Free energy of the spin-½ anisotropic XY model in a field on the trilayer square lattice with two types of bond at T = 5

The infinite trilayer square lattice has sites A, B and C in each cell (x,y). With a bare letter meaning cell 0, the bonds of type 1 are the translates of A–A(1,0), A–A(0,1), A–B, B–C, C–C(1,0) and C–C(0,1); those of type 2 are the translates of B–B(1,0) and B–B(0,1). Each site has Pauli matrices X, Y, Z, and H is the sum of −2 XᵢXⱼ − YᵢYⱼ over bonds of type 1, XᵢXⱼ + (1/2) YᵢYⱼ over bonds of type 2 and −2 Zᵢ over sites. Bound f = −T ln tr e^(−H/T) per site.

Bounds are rounded outwards (lower ones down, upper ones up). Gaps and their scale Δ come from the printed numbers, and Δ is rounded up.

Cover the lattice with copies of a tile of N sites. The product of their Gibbs states gives Nf ≤ −T ln tr e^(−H_tile/T) + ⟨cut bonds⟩ (Gibbs–Bogoliubov). For a lower bound, put bonds related by H's symmetries in one class, and divide each coupling in the tile by the share of its class that the tiles keep. H is then the mean of that tiling's symmetric images, and as f is concave in H, Nf is at least the scaled tile's free energy.

The tile 1 = A, 2 = B, 3 = C has these levels.
even number of ↓: on ↑↑↑, ↑↓↓, ↓↑↓, ↓↓↑, [−6, −1, 0, −1; −1, 2, −3, 0; 0, −3, 2, −3; −1, 0, −3, 2] gives −2√10, −2, 2, 2√10
odd number of ↓: on ↑↑↓, ↑↓↑, ↓↑↑, ↓↓↓, [−2, −3, 0, −1; −3, −2, −3, 0; 0, −3, −2, −1; −1, 0, −1, 6] gives −2√10, −2, 2, 2√10
The trace is 2e^(1.26491) + 2e^(2/5) + 2e^(−2/5) + 2e^(−1.2649) ≈ 11.9744, and the cut bonds average zero, so f ≤ −4.1379. It lacks a class of bond, and so gives no lower bound.

These are the bounds from the tiles found to keep the most squared coupling, with times that leave out that search.
N | bonds kept | f ≥ | f ≤ | time
3 | 2 of 8 | – | −4.1379 | <0.01 s
6 | 7 of 16 | −6.1367 | −4.2808 | 0.02 s
9 | 12 of 24 | −5.6857 | −4.3282 | 0.1 s

Now order the sites by y, then x, then letter. Give each a shield, a few earlier sites, and let h be its bonds to earlier sites plus its field. By strong subadditivity, f is at least the mean over sites of ⟨h⟩ − T[S(site and shield) − S(shield)]. Each term alone is at least −T ln λmax(R), where R is e^(−h/T) traced over the site.
A has the earlier neighbours A(−1,0), A(0,−1), and R has eigenvalues 2.162, 2.334, 2.868, 3.039. Its shield then grows by A(1,−1), B(−1,0).
B has the earlier neighbours A, B(−1,0), B(0,−1), and R has eigenvalues 2.206, 2.211, 2.351, 2.395, 2.398, 2.454, 2.932, 2.939. Its shield then grows by C(−1,0).
C has the earlier neighbours B, C(−1,0), C(0,−1), and R has eigenvalues 2.351 (×2), 2.395 (×2), 2.575, 2.682, 4.000, 4.019. Its shield then grows by C(1,−1).
So −(5/3) ln(3.039 × 2.939 × 4.019) gives f ≥ −5.97. The Markov entropy decomposition instead minimizes that mean over density matrices that agree wherever their images under H's symmetries overlap, with shields grown to k sites. Its gap to the best tiling's f ≤ −4.3282 is given relative to Δ = 1.51, the most that the best lower bound lets f lie below −T ln 2.
k | unknown averages | f ≥ | gap/Δ | time
2 | 84 | −5.1625 | 55% | 0.2 s
3 | 109 | −5.0021 | 45% | 0.1 s
4 | 575 | −4.9749 | 43% | 2 s

These are some uncertified averages in the density matrices that attain those bounds.
average | k = 2 | k = 3 | k = 4
⟨XX⟩ on A, A(1,0) | 0.613 | 0.565 | 0.560
⟨YY⟩ on A, A(1,0) | 0.111 | 0.139 | 0.121
⟨XX⟩ on A, B | 0.316 | 0.328 | 0.329
⟨YY⟩ on A, B | 0.155 | 0.150 | 0.121
⟨XX⟩ on B, B(1,0) | −0.161 | −0.149 | −0.155
⟨YY⟩ on B, B(1,0) | −0.047 | −0.047 | −0.053
⟨Z⟩ on A | 0.224 | 0.241 | 0.239
⟨Z⟩ on B | 0.306 | 0.306 | 0.307
⟨XX⟩ on A, A(1,−1) | 0.906 | 0.562 | 0.549

With translations as the only lattice symmetry, k = 3 gives −5.6160. For comparison, the high-temperature series −T ln 2 − (89/12)T⁻¹ + (9931/288)T⁻³ is no bound. It is set beside the bounds on f here.
T | k = 3 ≥ | tiles ≤ | series
20 | −14.261 | −14.106 | −14.229
10 | −7.730 | −7.404 | −7.639
5 | −5.003 | −4.328 | −4.673
5/2 | −4.246 | −3.102 | −2.493
5/4 | −4.118 | −2.714 | 10.855